Boundary terms in a cluster bound for the spinless t–V model on a chain with four-rings and four sites per cell at n = 1/2

Spinless fermions move on an infinite one-dimensional lattice with sites A, B, C and D in each cell. Each cell's bonds, with the far end's cell offset in brackets, are of three types:
  α: A–B, A–B(1)
  β: A–C, A–C(1)
  γ: B–D
Coordination numbers are 4 for A, 3 for B, 2 for C, and 1 for D.

  H = Σ_bonds [−t T_ij + V q_i q_j],

with T_ij = c†_i c_j + h.c. and q_i = n_i − ½. Here t = 1 and V = 1. There are n = 1/2 fermions per site, or 2 per cell, and e is the ground-state energy per site.

Take the cluster A0 A1 B1 C1 D1 A2 B2 C2, with sites numbered 1 to 8 in that order. Sites are named by position, so B1 is site B of cell 1. Which equalities between the means of equivalent operators raise its lower bound on e most, starting from equal weights?

Bounds are rounded outwards (lower ones down, upper ones up). Gaps and percentages come from the printed numbers.

Averaging a ground state over the lattice's symmetries keeps its energy and gives equivalent terms equal means. So if a cluster operator h has the same total coefficient, for each type of term, as one cell of H, then 4e = ⟨h⟩, which is at least the lowest level λ of h over all sectors of particle number. Particle–hole symmetry makes a chemical potential unnecessary. A cluster's means refer to the lowest state of h, or to a mixture if there are several. The cluster has the bonds α 13 23 27 67, β 14 24 28 68, γ 35. Equal weights give
  h = −0.5(T_13 + T_14 + T_23 + T_24 + T_27 + T_28 + T_67 + T_68) − T_35 + 0.5(q_1 q_3 + q_1 q_4 + q_2 q_3 + q_2 q_4 + q_2 q_7 + q_2 q_8 + q_6 q_7 + q_6 q_8) + q_3 q_5,
and e ≥ −0.8499. The largest sector has 70 states. Some of the means that should agree are (uncertified)
  T_13 0.227, T_23 0.196, T_27 0.415, T_67 0.527;
  q_1 q_3 −0.040, q_2 q_3 −0.036, q_2 q_7 −0.129, q_6 q_7 −0.153;
  T_14 0.823, T_24 0.409, T_28 0.415, T_68 0.527;
  q_1 q_4 −0.194, q_2 q_4 −0.083, q_2 q_8 −0.129, q_6 q_8 −0.153.

Upper bounds come from trial states. Uncorrelated sites, filled at random, have energy 0. A Hartree–Fock state with about equal densities on equivalent sites gives e ≤ −0.7584. Matrix-product states of bond dimension 16 and 40 give e ≤ −0.7703 and −0.7707. A gap is the distance from a lower bound to −0.7707, relative to the energy 0.7707 gained over the uncorrelated sites.

If operators F and G are equivalent in the lattice, a multiple of F − G may be added to h, and the best one forces ⟨F⟩ = ⟨G⟩. For the five types of operator whose means disagree most, among simple ones on up to three orbitals, imposing just the most violated relation gives
  T_14 − T_24, with mean 0.414: e ≥ −0.8413;
  T_67 − T_23, with mean 0.331: e ≥ −0.8499;
  q_8 T_26 − q_4 T_12, with mean 0.124: e ≥ −0.8422;
  q_2 q_3 − q_6 q_7, with mean 0.117: e ≥ −0.8489;
  q_2 q_4 − q_1 q_4, with mean 0.111: e ≥ −0.8407.
Each step below makes such trials and keeps the best, reoptimizing all coefficients. An arrow is a translation, and ~ another symmetry.
step | F | G | their sites | ⟨F⟩, ⟨G⟩ before | both after | lower bound | its rise as a share of the starting gap
1 | q_2 q_4 | q_1 q_4 | A1 C1 ~ A0 C1 | −0.083, −0.194 | −0.140 | −0.8407 | 12%
2 | q_8 T_26 | q_4 T_12 | C2 A1 A2 → C1 A0 A1 | −0.027, −0.148 | −0.106 | −0.8328 | 10%
3 | q_2 T_78 | q_6 T_78 | A1 B2 C2 ~ A2 B2 C2 | 0.064, −0.136 | −0.035 | −0.8301 | 3.4%
4 | T_27 | T_23 | A1 B2 ~ A1 B1 | 0.528, 0.188 | 0.233 | −0.8263 | 4.8%
5 | q_2 q_3 | q_6 q_7 | A1 B1 → A2 B2 | −0.039, −0.159 | −0.075 | −0.8136 | 16%
6 | q_2 q_8 | q_6 q_8 | A1 C2 ~ A2 C2 | −0.069, −0.182 | −0.112 | −0.8047 | 11%
7 | T_67 | T_13 | A2 B2 ~ A0 B1 | 0.411, 0.265 | 0.333 | −0.8021 | 3.3%
8 | q_3 q_6 | q_1 q_7 | B1 A2 ~ A0 B2 | −0.010, −0.074 | −0.017 | −0.8006 | 1.9%
9 | q_2 T_34 | q_1 T_34 | A1 B1 C1 ~ A0 B1 C1 | −0.050, −0.089 | −0.068 | −0.7990 | 2.0%
10 | T_68 | T_28 | A2 C2 ~ A1 C2 | 0.595, 0.551 | 0.574 | −0.7983 | 0.9%
11 | T_13 | T_23 | A0 B1 ~ A1 B1 | 0.334, 0.275 | 0.299 | −0.7968 | 1.9%
12 | T_14 | T_24 | A0 C1 ~ A1 C1 | 0.584, 0.551 | 0.570 | −0.7961 | 0.9%
13 | q_7 T_12 | q_3 T_26 | B2 A0 A1 ~ B1 A1 A2 | 0.040, 0.014 | 0.022 | −0.7957 | 0.5%
14 | q_7 T_26 | q_3 T_12 | B2 A1 A2 → B1 A0 A1 | −0.018, −0.035 | −0.030 | −0.7955 | 0.3%
15 | T_36 | T_17 | B1 A2 ~ A0 B2 | −0.039, −0.097 | −0.048 | −0.7953 | 0.3%

At step 5 the largest mismatch, 0.266 between T_67 and T_23, would have gained 0.0040, against 0.0127 for the one kept. Steps 2, 3, 8, 9, 13, 14 and 15 bring in operators that h did not contain. Rounded to three decimals, the final certificate adds to h
  0.279(q_2 q_4 − q_1 q_4) + 0.006(q_8 T_26 − q_4 T_12) − 0.139(q_2 T_78 − q_6 T_78) + 0.065(T_27 − T_23) + 0.456(q_2 q_3 − q_6 q_7) + 0.156(q_2 q_8 − q_6 q_8) + 0.377(T_67 − T_13) + 0.114(q_3 q_6 − q_1 q_7) − 0.037(q_2 T_34 − q_1 T_34) + 0.212(T_68 − T_28) + 0.287(T_13 − T_23) + 0.165(T_14 − T_24) + 0.076(q_7 T_12 − q_3 T_26) + 0.115(q_7 T_26 − q_3 T_12) + 0.024(T_36 − T_17).
With 0, 1, 2, … fermions the lowest levels are about 1.25, −1.53, −2.76, −3.181, −3.181, −3.181, −2.76, −1.53, 1.25. The proved minimum gives e ≥ −3.1814/4 ≥ −0.7954. A separate certificate, not shown, has less rounded coefficients, and its own minimum over all particle numbers gives −0.7953.

Optimizing the weights of H's terms imposes 12 relations and gives −0.7978. Whole families add to that:
family | more relations | lower bound | share of that gap closed
+ q_k T_ij | 25 | −0.7948 | 11%
+ q_i q_j | 6 | −0.7957 | 7.7%
+ T_ij | 2 | −0.7970 | 3.0%
+ the families on up to two orbitals together | 8 | −0.7955 | 8.5%
+ the families on up to three orbitals together | 33 | −0.7948 | 11%
The single families' largest mismatches at the optimized weights are q_7 T_12 0.068 against q_3 T_26 0.013; q_3 q_6 −0.012 against q_1 q_7 −0.077; T_36 −0.028 against T_17 −0.174.
The last row took 0.8 s from a warm start, and the 15 chosen relations reach 99.1% of its gain over their starting point.

The gap 0.0241 of the best bound splits among the terms of H by the difference of their uncertified means:
term | coefficient per site | mean in the bound | in the best trial state | part of the gap
T_ij on α bonds | −0.5 | 0.2965 | 0.2824 | 0.0071
q_i q_j on α bonds | 0.5 | −0.0555 | −0.0506 | 0.0025
T_ij on β bonds | −0.5 | 0.5721 | 0.5462 | 0.0130
q_i q_j on β bonds | 0.5 | −0.1182 | −0.1098 | 0.0042
T_ij on γ bonds | −0.25 | 0.8841 | 0.8929 | −0.0022
q_i q_j on γ bonds | 0.25 | −0.2103 | −0.2125 | −0.0006
These approximate parts add up to 0.0240.

Result: −0.7948 ≤ e ≤ −0.7707, a gap of 3.1%. The lower bound comes from adding the family q_k T_ij, by a separate certificate that is not shown. The best mean-field energy found, −0.7584, is too high by 0.0123 to 0.0364.